Raising a 2-RDM bound without knowing the answer: 8 electrons in 8 orbitals of CrSi at 3.95 Å

CrSi, with its nuclei 3.95 Å apart along z. We keep 8 electrons in 8 localized ROHF/def2-TZVP orbitals of the quintet, and freeze the other 30. Filled in the mean field: 1 = s(Si), 2 = dxz(Cr). Half filled: 3 = s(Cr), 4 = pz(Si), 5 = px(Si), 6 = py(Si). Empty: 7 = dx²−y²(Cr), 8 = dz²(Cr).

H = Σ h_pq E_pq + ½ Σ (pq|rs)(E_pq E_rs − δ_qr E_ps), where E_pq = a_p†a_q + b_p†b_q, and a and b annihilate up and down electrons. Our bounds are for this finite model, defined by these rounded integrals, with h_pq = h_qp, (pq|rs) = (qp|rs) = (rs|pq) and all others zero. Repulsion integrals under 2 were replaced by their mean field. All energies are in millihartree.
h11 = −2124, h22 = −2468, h33 = −1688, h44 = −1791, h55 = −1728, h66 = −1727, h77 = −2416, h88 = −2360, h13 = 12, h14 = 64, h18 = 17, h25 = 8, h34 = 83, h37 = −5, h38 = 40, h47 = −4, h48 = 112, h78 = 36
(11|11) = 394, (11|22) = 137, (11|33) = 125, (11|44) = 291, (11|55) = 340, (11|66) = 340, (11|77) = 135, (11|88) = 150, (22|22) = 792, (22|33) = 352, (22|44) = 207, (22|55) = 133, (22|66) = 133, (22|77) = 706, (22|88) = 698, (33|33) = 288, (33|44) = 168, (33|55) = 121, (33|66) = 121, (33|77) = 350, (33|88) = 338, (44|44) = 277, (44|55) = 254, (44|66) = 254, (44|77) = 200, (44|88) = 215, (55|55) = 328, (55|66) = 292, (55|77) = 131, (55|88) = 143, (66|66) = 328, (66|77) = 131, (66|88) = 143, (77|77) = 738, (77|88) = 649, (88|88) = 691
(13|13) = 2, (14|14) = 55, (15|15) = 71, (16|16) = 71, (18|18) = 4, (23|23) = 8, (24|24) = 3, (27|27) = 29, (28|28) = 20, (34|34) = 14, (37|37) = 11, (38|38) = 10, (45|45) = 14, (46|46) = 14, (48|48) = 21, (56|56) = 18, (78|78) = 29
(11|13) = −17, (11|14) = 12, (11|18) = −8, (11|25) = 2, (11|34) = −25, (11|38) = −2, (11|48) = 30, (22|13) = 13, (22|14) = −31, (22|18) = 6, (22|25) = −9, (22|34) = 11, (22|37) = 4, (22|38) = −16, (22|47) = 2, (22|48) = −86, (22|78) = −14, (33|13) = 9, (33|14) = −22, (33|25) = −3, (33|34) = 17, (33|38) = −2, (33|48) = −31, (44|13) = −4, (44|14) = −13, (44|18) = −4, (44|34) = −24, (44|48) = 4, (55|13) = −13, (55|14) = 10, (55|18) = −7, (55|34) = −21, (55|38) = −2, (55|48) = 23, (66|13) = −13, (66|14) = 10, (66|18) = −7, (66|34) = −21, (66|38) = −2, (66|48) = 23, (77|13) = 13, (77|14) = −29, (77|18) = 5, (77|25) = −8, (77|34) = 12, (77|38) = −19, (77|48) = −79, (88|13) = 12, (88|14) = −30, (88|18) = 5, (88|25) = −8, (88|34) = 9, (88|38) = −13, (88|48) = −83
(13|14) = −6, (13|48) = −5, (14|18) = 12, (14|34) = 2, (14|48) = 10, (15|35) = −4, (15|45) = 5, (15|58) = −3, (16|36) = −4, (16|46) = 5, (16|68) = −3, (18|48) = −2, (23|27) = 2, (24|28) = −3, (27|28) = 8, (35|45) = −2, (36|46) = −2, (37|78) = −5, (38|48) = 3, (45|58) = 3, (46|68) = 3, (47|78) = −4

We want a good lower bound on the energy E of the lowest quintet, and will compare with a trial state only at the end. The variational 2-RDM (two-electron reduced density matrix) lower bound, or bootstrap, is a semidefinite program. Its unknowns are the one- and two-body moments (expectation values), and it minimizes ⟨H⟩ under conditions that the true state meets. The moments that it finds, the minimizer, need not be those of any state. They can be taken real, and averaged over spin rotations and the changes of orbitals' signs that leave H unchanged. For an open shell, averaging over rotations makes the program smaller but the bound weaker. We start with the sum rules ⟨N⟩ = 8, ⟨E_pq N⟩ = 8⟨E_pq⟩ and ⟨S²⟩ = 6, and with ⟨O†O⟩ ≥ 0 for every O that removes two electrons (the P condition), adds two (Q) or moves one (G). At each step we try further conditions, going on to larger ones, up to a limit, if none gains much. We shortlist them by their results, and from that list keep the cheapest that gains at least two thirds as much as the best.

For orbital 1, say, n1 = E11, m1 = 2 − n1, q1 = n1 − 1, S1 is its spin, and s1 and d1 project on single and double occupation. Numbers are computed in floating point unless they are called proved. Proved bounds are rounded outwards. Unproved energies and gains can be off by 1 in their last digit, as we round them so that they add up. Working uses the printed numbers, an expectation value given without working uses the unrounded moments, and a 0 may be a small number rounded.

Step 1. P, Q and G give −9744.967. We show a few of the moments, rounded, in units of 10⁻⁴.
moment | meaning | minimizer
q4 | excess electrons in pz(Si) | −4144
q3 | excess electrons in s(Cr) | 3317
n8 | electrons in dz²(Cr) | 2253
q3q4 | excess electrons in s(Cr) times excess electrons in pz(Si) | −3746
q4n8 | excess electrons in pz(Si) times electrons in dz²(Cr) | −894
q2n8 | excess electrons in dxz(Cr) times electrons in dz²(Cr) | −772
S3·S4 | spin correlation of s(Cr) and pz(Si) | −3619
S2·S7 | spin correlation of dxz(Cr) and dx²−y²(Cr) | 2398
S6·S7 | spin correlation of py(Si) and dx²−y²(Cr) | 2266
E43 | an electron from s(Cr) to pz(Si) | −4888
E43² | a pair from s(Cr) to pz(Si) | −1422
E87 | an electron from dx²−y²(Cr) to dz²(Cr) | −1145

Erdahl's T1 condition is ⟨O†O + OO†⟩ ≥ 0 for any sum O of products of three annihilators. The three-body terms cancel. T2 is like T1, but for products of a creator followed by two annihilators. The negative eigenvalues of the whole T1 matrix, over spin orbitals, add up to −18920 in those units, with most weight on products of the orbitals 234 (7%), 367 (5%), 256 (5%) and 467 (5%). Those of T2 add up to −74427, led by 4†34 (2%), 2†34 (2%), 4†45 (2%) and 7†34 (2%).

To find the numbered tests, we scan thousands of simple inequalities at the minimizer, and pick a few that it breaks, favouring short ones with a large estimated gain.

(1) An odd number of electrons in dz²(Cr) leaves a net spin. With Y = 2 q2 + n8 − 1 and T = 2 S1 − S8, Y + 2Tz is odd, so its square is at least 1, and averaging over rotations gives 3Y² + 4T² ≥ 3.
⟨Y²⟩ = ⟨5 − 4 q2 − n8 − 4 s2 + 2 d8 + 4 q2n8⟩ = 50000 − 4(134) − 2253 − 4(9527) + 2(44) + 4(−772) = 6103
⟨T²⟩ = ⟨3 s1 + ¾ s8 − 4 S1·S8⟩ = 3(17) + ¾(2165) − 4(−3) ≈ 1687
⟨3Y² + 4T² − 3⟩ = 3(6103) + 4(1687) − 30000 = −4943, which is impossible.

(2) X = q2 + q7 + n8, the electrons in dxz(Cr), dx²−y²(Cr) and dz²(Cr) less 2, takes integer values, so X² ≥ X.
⟨X⟩ = ⟨q2 + q7 + n8⟩ = 134 + (−25) + 2253 = 2362
⟨X²⟩ = ⟨2 + n8 − s2 − s7 + 2 d8 + 2 q2q7 + 2 q2n8 + 2 q7n8⟩ = 20000 + 2253 − 9527 − 9712 + 2(44) + 2(178) + 2(−772) + 2(−496) = 922
⟨½X(X − 1)⟩ = ½(922) − ½(2362) = −720, which is impossible.

Three sets in braces give the orbitals for each of O's three factors. Doublet or quartet limits O to that spin. We can ask that a few orbitals have a positive reduced density matrix, with only the electron numbers and spins that the other orbitals can complete. Its higher moments are new unknowns, shared with any other condition on those orbitals.
A condition's cost is its number of Lagrange multipliers: one for an equation or inequality, and r(r + 1)/2 for each spin block with r rows, which makes 6304 for P, Q and G. Its least eigenvalue is that of its matrix at the current minimizer, in the moments' units, with a row for each distinct product of operators. Its gain is the rise in the bound when we add it and solve again. A density matrix has a row for each allowed state. Higher moments are chosen to make the least eigenvalue as large as possible, even where kept conditions share them.
To search for good orbitals for a type of condition, we estimate the gains of many choices, solve with up to three of the most promising, and list the best. Other candidates may just take the orbitals of a numbered test. In all we solve with 11 conditions, and list 9.
condition | cost | least eigenvalue | gain
(1) alone | 1 | – | 0.497
(2) alone | 1 | – | 5.441
quartet T2 on {1,4}†{1,4,8}{3,4,8} | 78 | −24 | 0.103
density matrix of {2,7,8} | 103 | −20 | 5.826
density matrix of {2,3,4} | 103 | −66 | 1.386
density matrix of {1,2,8} | 103 | −20 | 1.506
doublet T1 on {2,3}{2,7}{4,8} | 105 | −571 | 1.681
T1 on {2,7}{2,7,8}{2,3,4,8} | 328 | −268 | 2.363
T2 on {2,7}†{3,4}{3,4,6,8} | 355 | −733 | 2.019
We keep (2) alone, and the bound rises to −9739.526.

Step 2. The unit is now 10⁻³. From here on we mostly pick moments that have changed a lot, or that a test below depends on.
moment | meaning | last minimizer | minimizer
q3 | excess electrons in s(Cr) | 332 | 445
q3q4 | excess electrons in s(Cr) times excess electrons in pz(Si) | −375 | −460
S2·S5 | spin correlation of dxz(Cr) and px(Si) | 0 | 92
S4·S8 | spin correlation of pz(Si) and dz²(Cr) | 2 | −56
E84 | an electron from pz(Si) to dz²(Cr) | −21 | −42

The negative eigenvalues of T1 add up to −1626, led by 234 (8%), 347 (5%), 467 (5%) and 345 (5%). Those of T2 add up to −6687, led by 4†38 (2%), 4†34 (2%), 2†34 (2%) and 3†34 (2%).

(3) This tests the spins and occupations of dxz(Cr), s(Cr) and pz(Si) with the T2 operators u = E23a4, v = E24a3 and w = E58a3, writing (u,v) for ⟨u†v + vu†⟩.
(u,u) = ⟨½ − ½ q2q3 − ½ q2q4 + ½ q3q4 − 2 S2·S3⟩ = 500 − ½(−5) − ½(22) + ½(−460) − 2(104) = 53.5
(v,v) = ⟨½ − ½ q2q3 − ½ q2q4 + ½ q3q4 − 2 S2·S4⟩ = 500 − ½(−5) − ½(22) + ½(−460) − 2(13) = 235.5
(w,w) = ⟨½ − ½ q3 + ½ q5 − ½ q3q5 + ½ q3n8 − ½ q5n8 − 2 S5·S8⟩ = 500 − ½(445) + ½(−29) − ½(−2) + ½(−28) − ½(15) − 2(−57) = 356.5
(u,v) = ⟨−¼ + ¼ q2q3 + ¼ q2q4 − ¼ q3q4 + S2·S3 + S2·S4 − S3·S4⟩ = −250 + ¼(−5) + ¼(22) − ¼(−460) + 104 + 13 − (−307) ≈ 293
(u,w) = ⟨−½ E24E85⟩ = −½(−121) = 60.5
(v,w) = ⟨E24E85⟩ = −121
For O = 3u − 2v − w, (O,O) = 9(53.5) + 4(235.5) + 356.5 − 12(293) − 6(60.5) + 4(−121) = −2583, which is impossible.

(4) X = q2 + q3 + q7 + n8, the electrons in dxz(Cr), s(Cr), dx²−y²(Cr) and dz²(Cr) less 3, takes integer values, so X² ≥ X.
⟨X⟩ = ⟨q2 + q3 + q7 + n8⟩ = −8 + 445 + (−33) + 152 = 556
⟨X²⟩ = ⟨3 + n8 − s2 − s3 − s7 + 2 d8 + 2 q2q3 + 2 q2q7 + 2 q2n8 + 2 q3q7 + 2 q3n8 + 2 q7n8⟩ = 3000 + 152 − 970 − 506 − 961 + 2(12) + 2(−5) + 2(10) + 2(−43) + 2(−31) + 2(−28) + 2(−35) = 475
⟨½X(X − 1)⟩ = ½(475) − ½(556) = −40.5, which is impossible.

Braces limit O to some orbitals.
We solve with 15 conditions, and list 10.
condition | cost | least eigenvalue | gain
(4) alone | 1 | – | 1.999
(3) with any coefficients | 6 | −191 | 0.900
density matrix of {2,7,8} | 103 | −0.67 | 0.385
T2 on {2,7}†{3,4}{3,4,8} | 157 | −65 | 1.671
T1 on {3,4}{4,8}{2,3,7} | 218 | −54 | 2.250
quartet T2 on {1,3,4,7,8}†{1,4,8}{3,4,8} | 465 | −11 | 0.224
doublet T1 on {2,3,7}{3,4,8}{2,3,4,8} | 561 | −57 | 2.869
T2 on {2,5,7}†{4,8}{3,4,7} | 681 | −77 | 2.154
T1 on {2,3,7}{2,4,7,8}{3,4,7,8} | 796 | −57 | 3.769
T1 on {2,3,4,7,8} | 875 | −57 | 4.168
The last addition has cut the gain of the density matrix of {2,7,8} from 5.826 to 0.385. We keep doublet T1 on {2,3,7}{3,4,8}{2,3,4,8}, and the bound rises to −9736.657.

Step 3. The unit is now 10⁻⁴.
moment | meaning | last minimizer | minimizer
d8 | dz²(Cr) doubly occupied | 121 | 95
q2n8 | excess electrons in dxz(Cr) times electrons in dz²(Cr) | −427 | −542
S2·S4 | spin correlation of dxz(Cr) and pz(Si) | 134 | −291
S3·S7 | spin correlation of s(Cr) and dx²−y²(Cr) | 1220 | 878
E41² | a pair from s(Si) to pz(Si) | −1008 | −1118

The negative eigenvalues of T1 add up to −13306, led by 357 (7%), 457 (7%), 467 (7%) and 367 (7%). Those of T2 add up to −53682, led by 4†57 (2%), 7†45 (2%), 4†34 (2%) and 7†46 (2%).

(5) X = q2 + n8, the electrons in dxz(Cr) and dz²(Cr) less 1, takes integer values, so X² ≥ X.
⟨X⟩ = ⟨q2 + n8⟩ = −242 + 1472 = 1230
⟨X²⟩ = ⟨1 + n8 − s2 + 2 d8 + 2 q2n8⟩ = 10000 + 1472 − 9663 + 2(95) + 2(−542) = 915
⟨½X(X − 1)⟩ = ½(915) − ½(1230) = −157.5, which is impossible.

The Brillouin conditions are ⟨[H, E_pq]⟩ = 0, which holds in any eigenstate.
We solve with 14 conditions, and list 9.
condition | cost | least eigenvalue | gain
(5) alone | 1 | – | 0.332
(5) for every choice of orbitals | 28 | – | 0.388
Brillouin conditions | 28 | – | 0.839
density matrix of {4,7,8} | 103 | −26 | 0.442
T2 on {2,3,4,7}†{3,4}{5,6} | 664 | −529 | 0.790
T1 on {2,3,4,7,8} | 875 | −220 | 1.299
density matrices of {3,4,5,8} and {3,4,7,8} | 1626 | −9.7 | 2.473
T1 on {1,3,4,5,7,8} | 2695 | −557 | 1.784
quartet T2 on {1,3,4,5,6,7,8}†{1,4,6,7,8}{3,4,6,7,8} | 5565 | −96 | 0.197
We keep the density matrices of {3,4,5,8} and {3,4,7,8}, and the bound rises to −9734.184.

Step 4.
moment | meaning | last minimizer | minimizer
m1 | holes in s(Si) | 196 | 189
S1·S5 | spin correlation of s(Si) and px(Si) | 10 | 28
S3·S5 | spin correlation of s(Cr) and px(Si) | −866 | −1385
S5·S8 | spin correlation of px(Si) and dz²(Cr) | −414 | −39
E87 | an electron from dx²−y²(Cr) to dz²(Cr) | −1569 | −1718

The negative eigenvalues of T1 add up to −10086, led by 357 (10%), 457 (9%), 467 (8%) and 236 (6%). Those of T2 add up to −38437, led by 5†37 (3%), 7†35 (3%), 3†57 (3%) and 4†57 (2%).

(6) The spin of px(Si) can couple to s(Si) only while that holds one electron, and S1·S5 is −¾ in a singlet and ¼ in a triplet. So S1·S5 ≤ ¼ s1.
⟨¼ s1 − S1·S5⟩ = ¼(13) − 28 = −24.75, which is impossible.

(7) This tests the amplitude for moving an electron from s(Cr) to pz(Si) with the T2 operators u = E57a3, v = E54a7 and w = E53a7.
(u,u) = ⟨½ − ½ q3q5 + ½ q3q7 − ½ q5q7 − 2 S5·S7⟩ = 248
(v,v) = ⟨½ − ½ q4q5 + ½ q4q7 − ½ q5q7 − 2 S4·S5⟩ = 3054
(w,w) = ⟨½ − ½ q3q5 + ½ q3q7 − ½ q5q7 − 2 S3·S5⟩ = 7589
(u,v) = ⟨−½ E53E45 + ½ E73E47⟩ = −1813
(u,w) = ⟨−¼ + ¼ q3q5 − ¼ q3q7 + ¼ q5q7 + S3·S5 − S3·S7 + S5·S7⟩ = −2283
(v,w) = ⟨½ E43 + ½ E43q7 + E53E45⟩ = 2453
For O = 5u + 2v + w, (O,O) = 25(248) + 4(3054) + 7589 + 20(−1813) + 10(−2283) + 4(2453) = −23273, which is impossible.

The stability condition is ⟨[O†, [H, O]]⟩ ≥ 0 for every combination O of the E_pq, which keeps N and S and so can't lower the energy.
We solve with 8 conditions, and list 7.
condition | cost | least eigenvalue | gain
T2 on {5}†{7}{3,4} | 13 | −484 | 0.145
(6) for every choice of orbitals | 56 | – | 0.117
stability condition | 2080 | – | 0.000
T1 on {1,3,4,5,7,8} | 2695 | −531 | 0.524
quartet T2 on {1,3,4,5,7,8} | 4095 | −25 | 0.171
T1 on {2,6,7}{3,4,6,8}{1,2,5,6,7,8} | 5206 | −514 | 1.241
T1 on {1,2,3,4,6,7,8} | 6958 | −463 | 1.395
We keep T1 on {2,6,7}{3,4,6,8}{1,2,5,6,7,8}, and the bound rises to −9732.943.

Step 5.
moment | meaning | last minimizer | minimizer
m1 | holes in s(Si) | 189 | 176
S1·S6 | spin correlation of s(Si) and py(Si) | 12 | 36
S2·S5 | spin correlation of dxz(Cr) and px(Si) | 1314 | 1943
S5·S7 | spin correlation of px(Si) and dx²−y²(Cr) | 2285 | 1871
E43 | an electron from s(Cr) to pz(Si) | −5243 | −5426

The negative eigenvalues of T1 add up to −2507, led by 234 (8%), 346 (8%), 357 (7%) and 155 (5%).

(8) W = S1·S3 − 3 S1·S6 vanishes unless s(Si) has an unpaired electron. If only orbital 3 has one too, W ≥ −¾, and if only 6 has, W ≥ −¾. If both have, W is −½ in the quartet and ½ ± ½√13 in the doublets. So, rounding down, W ≥ −(11/8) s1.
⟨(11/8) s1 + S1·S3 − 3 S1·S6⟩ = (11/8)(14) + (−20) − 3(36) ≈ −109, which is impossible.

We solve with 9 conditions, and list 6.
condition | cost | least eigenvalue | gain
(8) alone | 1 | – | 0.127
Brillouin conditions | 28 | – | 0.868
density matrix of {1,3,6} | 103 | −6.0 | 0.360
density matrix of {1,2,6,8} | 813 | −1.3 | 0.643
T1 on {1,2,3,4,5,6,8} | 6958 | −126 | 0.541
T1 on {3,4,5,7}{1,2,3,4,6,7}{2,3,4,5,7,8} | 9304 | −193 | 0.490
We keep the Brillouin conditions, and the bound rises to −9732.075.

We stop here, as the conditions' gains have become small next to their total so far.

How much is still missing? The bound has risen by 12.892, while the sum of T2's negative eigenvalues, in units of 10⁻³, has gone from −7443 to −1133. But that sum can't see what T2 itself misses, so a small one doesn't mean a small gap. To know, we need an upper bound.
A configuration lists the number of electrons in each orbital. The upper bound comes from a trial state, here the lowest quintet eigenvector, at −9725.393. Its main configurations, with their weights rounded down, are 21201110 57.7%, 21111110 38.4%, 21201101 1.7%, 21111101 0.89%, 21101111 0.33%, 01221110 0.22%. So the gap was 19.574 and is now 6.682, with 66% of it closed.

T2′ extends T2 by letting each of its two squares add its own single annihilators, on any of the same orbitals, to O.
These five additions cost 7422. Leaving out each addition in turn would lose 5.762, 0.414, 2.373, 1.341 and 0.868. For comparison, P, Q and G would leave 12.788 with all of T1 at a cost of 15792, or 8.984 with all of T2′ at a cost of 164856.

For the member of the multiplet with Sz = S, which S₊ annihilates, instead of the average over rotations, P, Q and G alone would cost 18200 and leave an energy gap of 10.917.

For the conditions that we kept, the Lagrange multipliers write H as a constant plus terms with nonnegative expectation values (a sum-of-squares certificate, too long to print). Rounding them and the trial state, checking in exact arithmetic and rounding the result outwards proves −9732.075 ≤ E ≤ −9725.393.
Evaluating the certificate in the trial state shows where the remaining gap is, rounded so as to add up: 0.392 in P, 0.950 in Q, 3.341 in G, 0.328 in (2), 0.264 in doublet T1 on {2,3,7}{3,4,8}{2,3,4,8}, 0.662 in the density matrices of {3,4,5,8} and {3,4,7,8} and 0.745 in T1 on {2,6,7}{3,4,6,8}{1,2,5,6,7,8}. The other condition has under 0.001.